A ring of 21 squares around 1/2 of a flux quantum

· A · · B C · ·
· D E F G H I J
K L ○ ○ ○ M · ·
N O P Q R S · ·
· · · · T U · ·

A flux f = 1/2 threads the hole ○, and the lettered unit squares are field-free, with Neumann walls. Bound the lowest eigenvalue λ₁ of the continuum magnetic Laplacian.

Bounds, including those on the difference between two levels, are rounded outwards (lower ones down, upper ones up). Gaps and that difference come from the printed bounds.

For an upper bound, let ψ have constant modulus, and let its phase change only across the strips from the hole to the outside: E, F, M, P and Q of length 1; BG, KL and RT of length 2. They add like resistors, to Σ1/length = 13/2, so λ₁ ≤ π²/(21×13/2) ≤ 0.0724.

From below, split ψ into its means on the squares and a remainder, which costs at least π². That gives 1/λ₁ ≤ 1/a + 1/π², where a is the lowest level of the squares' graph Laplacian, with the phase π on OP. Less 0.0361, that matrix has these Gaussian pivots:

square | neighbours | diagonal | pivot
A | D | 0.9639 | 0.964
B | C G | 1.9639 | 1.964
C | B H | 1.9639 | 1.455
D | A E L | 2.9639 | 1.926
E | D F | 1.9639 | 1.445
F | E G | 1.9639 | 1.272
G | B F H | 2.9639 | 1.490
H | C G I M | 3.9639 | 2.053
I | H J | 1.9639 | 1.477
J | I | 0.9639 | 0.287
K | L N | 1.9639 | 1.964
L | D K O | 2.9639 | 1.527
M | H S | 1.9639 | 0.892
N | K O | 1.9639 | 1.276
O | L N P | 2.9639 | 0.847
P | O Q | 1.9639 | 0.783
Q | P R | 1.9639 | 0.687
R | Q S T | 2.9639 | 1.508
S | M R U | 2.9639 | 1.202
T | R U | 1.9639 | 1.256
U | S T | 1.9639 | 0.00091

All 21 are positive, so a > 0.0361 and λ₁ ≥ 0.0359. On Crouzeix–Raviart triangles of diameter h:

h | edges | Liu's bound | linear Ritz | gap/Ritz | time
1 | 144 | 0.0389 | 0.0476 | 18% | 20 ms
1/2 | 540 | 0.0413 | 0.0448 | 7.8% | 40 ms
1/4 | 2088 | 0.0423 | 0.0437 | 3.2% | 70 ms
1/8 | 8208 | 0.04272 | 0.04327 | 1.3% | 0.3 s

Given Liu's bound on a higher level, Lehmann–Goerisch with quartic elements encloses two.

f | graph bound | given | λ₁ | λ₂ | strips' bound
1/16 | 0.000651 | λ₃ ≥ 0.216 | 0.0007799 to 0.0007800 | 0.1382 to 0.1383 | π²/8736 ≤ 0.00113
1/8 | 0.00259 | λ₃ ≥ 0.225 | 0.003112 to 0.003114 | 0.1284 to 0.1285 | π²/2184 ≤ 0.00452
1/4 | 0.0102 | λ₃ ≥ 0.247 | 0.01233 to 0.01234 | 0.1016 to 0.1017 | π²/546 ≤ 0.0181
3/8 | 0.0227 | λ₃ ≥ 0.265 | 0.02724 to 0.02725 | 0.07412 to 0.07414 | 3π²/728 ≤ 0.0407
7/16 | 0.0303 | λ₃ ≥ 0.27 | 0.03631 to 0.03632 | 0.06172 to 0.06173 | 7π²/1248 ≤ 0.0554
1/2 | 0.0359 | λ₃ ≥ 0.272 | 0.04299 to 0.04300 | 0.05391 to 0.05393 | 2π²/273 ≤ 0.0724

At f = 1/2 they avoid crossing by 0.0109 to 0.0110, and the lower quartic state has these probabilities, in percent and uncertified:

   ·  2.0    ·    ·  8.7  9.2    ·    ·
   ·  1.6  3.2  5.6  7.8  8.9 10.2 11.2
 0.4  0.5    ○    ○    ○  7.5    ·    ·
 0.2  0.1  0.3  1.9  4.3  6.0    ·    ·
   ·    ·    ·    ·  4.9  5.5    ·    ·